Quantum bond vibrations in a C₁₄H₈ skeleton with one four-membered ring, two five-membered rings and one six-membered ring

In a Su–Schrieffer–Heeger model without Coulomb terms, 14 π electrons in all, each of spin ½, move on 14 carbon atoms, bonded along 1–2–3–4–5–1, 3–9–10–11–12–13–14–11, 4–6–7–8–9, 8–12. The one-electron matrix h has −t on each of the 17 bonds, and each t is the coordinate of its own untruncated oscillator, with the potential (t − 1)²/κ and the quantum ω. In units of an unstrained bond's hopping, κ = 1 and ω = 0.1. Enclose the ground energy E, counted from the free oscillators' zero-point energy.

Bounds are rounded outwards (lower ones down, upper ones up), and both terms of a bond's energy are rounded so as to lower it. The tables' gaps come from the printed numbers.

At t = 1, det(x + h) = x¹⁴ − 17x¹² + 108x¹⁰ − 4x⁹ − 322x⁸ + 34x⁷ + 465x⁶ − 88x⁵ − 293x⁴ + 78x³ + 55x² − 14x − 1. The occupied Hückel levels are −2.563, −2.172, −1.518, −1.362, −0.905, −0.628, −0.337, which before rounding give −18.971. A Lewis structure that doubles 1–5, 2–3, 4–6, 7–8, 9–10, 11–14, 12–13, at t = 2, gives E ≤ −7·3 = −21.

At any geometry the electrons' energy is at least −tr|X|, with X = h − μ, and tr|X| ≤ tr(A + XA⁻¹X)/2 for every matrix A > 0. That is quadratic in the t's, so H lies above a set of softened harmonic oscillators. For μ = 0 and a diagonal A, each atom adds −A/2. A bond gains −ct², with c the mean of 1/A on its two atoms, and its ground energy is −c/(1 − κc) + (ω/2)(√(1 − κc) − 1).
A = 2.6, as in McClelland's bound, gives E ≥ −14·1.3 − 17(0.625 + 0.0108) = −29.0086. Better, take A = 2.4 on the eight atoms with two bonds and 2.8 on the six atoms with three bonds:
four bonds of type 2–2: c = 5/12, 1 − κc = 7/12, energy −0.7143 − 0.0119
eight bonds of type 2–3: c = 65/168, 1 − κc = 103/168, energy −0.6311 − 0.0109
five bonds of type 3–3: c = 5/14, 1 − κc = 9/14, energy −0.5556 − 0.01
So E ≥ −(8·2.4 + 6·2.8)/2 − 4·0.7262 − 8·0.642 − 5·0.5656 = −28.8688.

From above, relaxing the bonds to t = 1 + κp, with p the bond order, moves the levels to −3.91, −3.34, −2.46, −2.15, −1.58, −1.00, −0.71, at an elastic cost of 5.708. From the unrounded levels, that determinant gives E ≤ −24.603, and mixing in states with one phonon and one electron–hole pair gives E ≤ −24.682 (20 ms). The unrounded levels' HOMO–LUMO gap goes from 0.396 to 1.027. The tables give upper minus lower bound relative to the upper bound's gain over Hückel, here 5.711. The choice A = |X|, with μ at the Fermi level, makes the inequality exact at one geometry. At the relaxed one its diagonal is 2.15, 2.02, 2.36, 2.39, 1.99, 2.14, 2.12, 2.41, 2.35, 2.08, 2.28, 2.15, 1.99, 1.88. The first two rows are worked above, and the last bound is a separate certificate with a full matrix A.
A | E ≥ | gap
a number | −29.0086 | 76%
by number of bonds | −28.8688 | 73%
|X| with every t ≈ 1.56 | no bound: the oscillators are unstable | undefined
|X| at the relaxed geometry | no bound: the oscillators are unstable | undefined
optimized (0.2 s) | −25.038 | 6.2%

The optimized A leaves frequencies of 0.08 to 0.81 times ω. Against the determinant it loses 0.435, 15% of that in the potential's minimum and 85% in zero-point energy, while the phonon admixture gains 0.079. Uncertified:
bonds | Hückel p | relaxed t | mean t in the lower bound
1–2 | 0.68 | 1.71 | 1.67
1–5 | 0.63 | 1.59 | 1.62
2–3 | 0.55 | 1.53 | 1.53
3–4 | 0.48 | 1.47 | 1.47
3–9 | 0.54 | 1.56 | 1.53
4–5 | 0.61 | 1.65 | 1.58
4–6 | 0.51 | 1.45 | 1.49
6–7 | 0.76 | 1.82 | 1.76
7–8 | 0.51 | 1.44 | 1.49
8–9 | 0.48 | 1.48 | 1.48
8–12 | 0.60 | 1.65 | 1.58
9–10 | 0.52 | 1.50 | 1.50
10–11 | 0.72 | 1.76 | 1.73
11–12 | 0.18 | 1.06 | 1.17
11–14 | 0.58 | 1.56 | 1.48
12–13 | 0.62 | 1.61 | 1.55
13–14 | 0.52 | 1.61 | 1.63

one change | range of relaxed t | E ≥, relaxed A | E ≥, optimized A | E ≤ | gap
ω = 0.03 | as above | unstable | −24.779 | −24.628 | 2.7%
ω = 0.3 | as above | unstable | −25.730 | −24.815 | 16%
ω = 0.5 | as above | unstable | −26.353 | −24.926 | 24%
ω = 1 | as above | unstable | −27.736 | −25.149 | 42%
κ = 0.1 | 1.02 to 1.08 | −19.585 | −19.584 | −19.539 | 7.9%
κ = 0.2 | 1.03 to 1.16 | −20.195 | −20.192 | −20.108 | 7.4%
κ = 0.3 | 1.04 to 1.23 | −20.802 | −20.797 | −20.677 | 7.0%
κ = 1.2 | 1.06 to 2.01 | unstable | −26.275 | −25.836 | 6.4%
κ = 1.5 | 1.18 to 2.32 | unstable | −28.156 | −27.599 | 6.5%